Temple and Lehmann bounds for a power plus a logarithm in the p wave

In the continuum in three dimensions, H = −∇² + V(r) (ħ = 1, mass ½), with V(r) = r + 4 ln r. Bound the lowest level E with ℓ = 1, using N-term polynomials in r times r² e^(−1.75r) or in r² times r² e^(−0.5r²) as reduced radial functions. Errors are relative to the kinetic energy.

Bounds are rounded outwards (lower ones down, upper ones up), and Temple's parameter ρ is rounded down. Errors and the gap come from the printed numbers.

Temple's bound, E ≥ ⟨H⟩ − σ²/(ρ − ⟨H⟩) with σ² = ⟨H²⟩ − ⟨H⟩², follows from (H − E)(H − ρ) ≥ 0. It needs a ρ above ⟨H⟩ and no higher than the rest of this sector's spectrum. Interval arithmetic shows V + 2/r² ≥ 10.736 + 0.1904/sinh²(0.4r) − 10.535504 sech²(0.4r). That Pöschl–Teller potential, a constant plus α²s(s − 1)/sinh²(αr) − α²b(b + 1) sech²(αr) with α = 0.4, s = 1.7 and b = 7.63, adds −α²(b − s − 2n)² to that constant for n nodes. It therefore has its second level at 10.736 − (0.4·3.93)² ≈ 8.265, so take ρ = 8.2. For reference, node counting gives 5.3418171 < E < 5.3418172, with a kinetic energy near 2.72. The tables give the N-term Ritz upper bound, that state's variance and Temple bound, and Lehmann's lower bound. Brackets give errors from the middle of the node count's interval.

For u = r² e^(−1.75r), Hu/u = 7/r − 3.0625 + r + 4 ln r. ⟨1/r⟩ = 7/8 = 0.875, ⟨r⟩ = 10/7 ≈ 1.42857 and ⟨ln r⟩ ≈ 0.253355, so ⟨H⟩ ≈ 5.50449. The square is 49/r² − 42.875/r + 23.37890625 − 6.125r + r² + 16 ln²(r) + 56 ln(r)/r − 24.5 ln r + 8r ln r, so ⟨H²⟩ ≈ 50.0208 − 37.5156 + 23.3789 − 8.7500 + 2.4490 + 4.5682 + 0.1644 − 6.2072 + 5.1812 ≈ 33.2897 and σ² ≈ 2.990. Temple subtracts 2.990/2.696 ≈ 1.109.
With u normalized and ru added, the matrices of 1, H and H² are S ≈ [[1, 1.42857], [1.42857, 2.44898]], H ≈ [[5.50449, 7.66458], [7.66458, 14.4716]] and G ≈ [[33.2897, 39.9607], [39.9607, 89.9384]]. From the unrounded entries, Ritz's equation is λ² − 14.8304λ + 51.2374 ≈ 0. Lehmann's bound, the best Temple bound in the span, is the root below ρ of det(G − ρH − λ(H − ρS)), here λ² − 32.4517λ + 143.578 ≈ 0.
N | Ritz | its σ² | its Temple bound | Lehmann
1 | 5.51 (6.2%) | 2.99 | 4.39 (35%) | 4.39 (35%)
2 | 5.48 (5.1%) | 1.83 | 4.80 (20%) | 5.285 (2.1%)
3 | 5.3546 (0.47%) | 0.0963 | 5.320 (0.80%) | 5.3341 (0.28%)
4 | 5.3439 (0.077%) | 0.0928 | 5.311 (1.1%) | 5.3342 (0.28%)
6 | 5.34199 (0.0064%) | 0.002973 | 5.34094 (0.032%) | 5.34136 (0.017%)
8 | 5.341829 (0.00044%) | 0.000967 | 5.34149 (0.012%) | 5.34170 (0.0043%)
At N = 8 (0.2 s), the Ritz state's innermost 1% of probability carries 82% of σ², and its outermost 1% carries 5%. The node count's ρ = 8.41 would take Lehmann's bound to 5.341773 (0.0016%).

For u = r² e^(−0.5r²), Hu/u = 5 + r − r² + 4 ln r. ⟨r⟩ = 8/(3√π) ≈ 1.50451, ⟨r²⟩ = 5/2 = 2.5 and ⟨ln r⟩ ≈ 0.351578, so ⟨H⟩ ≈ 5.41082. The square is 25 + 10r − 9r² − 2r³ + r⁴ + 16 ln²(r) + 40 ln r + 8r ln r − 8r² ln r, so ⟨H²⟩ ≈ 25.00000 + 15.04506 − 22.50000 − 9.02703 + 8.75000 + 3.93915 + 14.06313 + 5.55334 − 11.03157 ≈ 29.7921 and σ² ≈ 0.5151. Temple subtracts 0.5151/2.789 ≈ 0.1847.
Adding r²u gives S ≈ [[1, 2.5], [2.5, 8.75]], H ≈ [[5.41082, 13.7793], [13.7793, 56.7343]] and G ≈ [[29.7921, 77.8595], [77.8595, 393.516]]. From the unrounded entries, Ritz's equation is λ² − 14.07299λ + 46.84398 ≈ 0. Lehmann's is λ² − 16.2278λ + 57.4961 ≈ 0.
N | Ritz | its σ² | its Temple bound | Lehmann
1 | 5.411 (2.5%) | 0.515 | 5.22 (4.5%) | 5.22 (4.5%)
2 | 5.404 (2.3%) | 0.502 | 5.22 (4.5%) | 5.22 (4.5%)
3 | 5.3551 (0.49%) | 0.200 | 5.284 (2.1%) | 5.304 (1.4%)
4 | 5.3499 (0.30%) | 0.145 | 5.299 (1.6%) | 5.306 (1.3%)
6 | 5.3440 (0.080%) | 0.0609 | 5.322 (0.73%) | 5.325 (0.62%)
8 | 5.34263 (0.030%) | 0.0314 | 5.331 (0.40%) | 5.3325 (0.34%)
At N = 8 (1 s), the Ritz state's innermost 1% of probability carries 57% of σ², and its outermost 1% carries 6%.

With ρ = 8.2, the tables give at best 5.34170 ≤ E ≤ 5.341829, a gap of 0.0047%.